Ground-state phase diagram of the 3-state Potts model on the bcc lattice

The infinite bcc lattice consists of the integer points (x, y, z) with all three coordinates even or all odd, with metric R² = x² + y² + z². Each site has one of 3 colours s, and H = Σ J δ(sᵢ, sⱼ), counting each pair once, with couplings labelled by symmetry class.

class | R² | example | pairs per site
1 | 3 | (0,0,0) to (1,1,1) | 4
2 | 4 | (0,0,0) to (2,0,0) | 3

Bound the ground-state energy per site, E₀, for all real J₁ and J₂.

With spatial averages P = ⟨δ(sᵢ, sⱼ)⟩, the energy per site is E = 4J₁P₁ + 3J₂P₂. An inequality that holds in every state of a small cluster can be averaged over all the cluster's symmetry images. That makes it a linear constraint on these moments in any configuration, periodic or not. Below, a, b, c, … are the values on a cluster's sites, in order, and brackets give the classes of their pairs.

On the triangle a (0,0,0), b (2,0,0), c (1,1,1) [ac, bc in class 1; ab in 2], weights 1, 1, −1 give ⟨Σ N²⟩ = 3 − 4P₁ + 2P₂ ≥ 1, or L₁ = 1 − 2P₁ + P₂ ≥ 0. Here N is the total weight of the sites of one colour, and 3 integers with a given sum have the least Σ N² when as equal as possible.
On the tetrahedron a (0,0,0), b (2,0,0), c (1,−1,1), d (1,1,1) [ac, ad, bc, bd in 1; ab, cd in 2], unit weights give ⟨Σ N²⟩ = 4 + 8P₁ + 4P₂ ≥ 4+1+1, or L₂ = −1 + 4P₁ + 2P₂ ≥ 0.

These, with the obvious P₁ ≥ 0, P₂ ≥ 0 and 1 − P₂ ≥ 0, enclose a polygon with 5 vertices. As E is linear, its least value at a vertex bounds E₀ from below.

vertex | k with Lₖ = 0 | P₁ | P₂ | E
I | 1 | 1 | 1 | 4J₁ + 3J₂
II | – | 0 | 1 | 3J₂
III | 2 | 1/4 | 0 | J₁
IV | 1 | 1/2 | 0 | 2J₁
V | 2 | 0 | 1/2 | 3J₂/2

Periodic structures realize these:
I: colour 1 everywhere.
II: colour 1 where x ≡ 0 mod 2; otherwise colour 2 (2-site cell).
III: colour 1 where x + y + z ≡ 0 mod 3; colour 2 for 2; otherwise colour 3 (3-site cell).
IV: colour 1 where x + y + z ≡ 0, 1 mod 4; otherwise colour 2 (4-site cell).
V: colour 1 where x + y + z ≡ 0 mod 4; colour 2 for 2; otherwise colour 3 (4-site cell).

As all 5 are realized, the bound is always exact. A realized vertex is a ground state wherever no adjacent vertex (in brackets) is lower:
I: J₁ ≤ 0 (II), 2J₁ + 3J₂ ≤ 0 (IV).
II: J₁ ≥ 0 (I), J₂ ≤ 0 (V).
III: J₁ ≥ 0 (IV), 3J₂ ≥ 2J₁ (V).
IV: 2J₁ + 3J₂ ≥ 0 (I), J₁ ≤ 0 (III).
V: J₂ ≥ 0 (II), 2J₁ ≥ 3J₂ (III).

The last table starts from the box in which each moment has its own range, and admits the Lₖ by cluster size. It counts the region's vertices and those that a structure realizes. The searches whose results were kept took 0.5 s.

inequalities | vertices | realized | relative area
none | 4 | 2 | 1.45
up to 3 sites | 4 | 3 | 1.09
up to 4 sites | 5 | 5 | 1.00